Four-photon Rabi model: can a converged truncation be trusted?

A doublet (σz = ±1, σ₊ = σ₋† = |↑⟩⟨↓|) couples to an untruncated oscillator a. In units of a's quantum,
H = a†a + 2.5σz + 0.004(a⁴ + a†⁴)(σ₊ + σ₋).
Among the states that H connects to |2,↓⟩ (two quanta), the lowest level seems to settle when a few are kept. Is that plateau the sector's ground energy?

Bounds are rounded outwards (lower ones down, upper ones up).

a⁴σ₊ annihilates |2,↓⟩, and a†⁴σ₊ and a†⁴σ₋ alternately generate |2,↓⟩, |6,↑⟩, |10,↓⟩, |14,↑⟩, |18,↓⟩, …. In this chain d(n) = ⟨n|H|n⟩ and β(n) = ⟨n−1|H|n⟩², counting sites from 0.
|8j+2,↓⟩: d(2j) = (8j+2) − 2.5 = 8j − 0.5, β(2j) = 0.000016(8j+2)(8j+1)(8j)(8j−1).
|8j+6,↑⟩: d(2j+1) = (8j+6) + 2.5 = 8j + 8.5, β(2j+1) = 0.000016(8j+6)(8j+5)(8j+4)(8j+3).
Thus d = −0.5, 8.5, 7.5, 16.5, 15.5, 24.5, 23.5, 32.5, … and β = 0, 0.00576, 0.08064, 0.384384, 1.17504, 2.80896, 5.7408, 10.52352, ….

Cut after sites 1, 2, 3, 4, 6 and 8, the chain gives the upper bounds −0.50063995, −0.50064067, −0.50064067, −0.50064067, −0.50064067 and −0.50064067.

Further along, a flat wave of alternating sign has about this energy:
n | (d(n) + d(n+1))/2 | β(n+1) | β(n+2) | mean d minus both √β
2 | 12 | 0.384384 | 1.17504 | 10.3
4 | 20 | 2.80896 | 5.7408 | 15.9
10 | 44 | 62.66304 | 88.4352 | 26.7
20 | 84 | 815.44512 | 981.19296 | 24.1
40 | 164 | 11715.03168 | 12896.78208 | −57.8
100 | 404 | 428338.83456 | 445534.89024 | −918
200 | 804 | 6702278.94336 | 6836572.41984 | −4400

Far out, d grows as 8j and √β as 0.256j². Put the amplitudes 1, −1, … on the 2 sites from n = 2j, which have one link between them. The energy is (Σd − 2Σ√β)/2:
j | Σd | Σ√β ≥ | energy ≤
5 | 88 | 7.91 | 36.1
25 | 408 | 167.27 | 36.8
50 | 808 | 654.47 | −250.4
100 | 1608 | 2588.87 | −1784.8
500 | 8008 | 64144.07 | −60140.0
Its leading term is (0 − 2·0.256/2)j² ≈ −0.256j², which tends to −∞. So H has no lower bound in this sector, and −0.50064067 is not a ground-state energy.

Longer cuts give −0.50064067 after site 30, −82.85 after site 50 and −763 after site 100.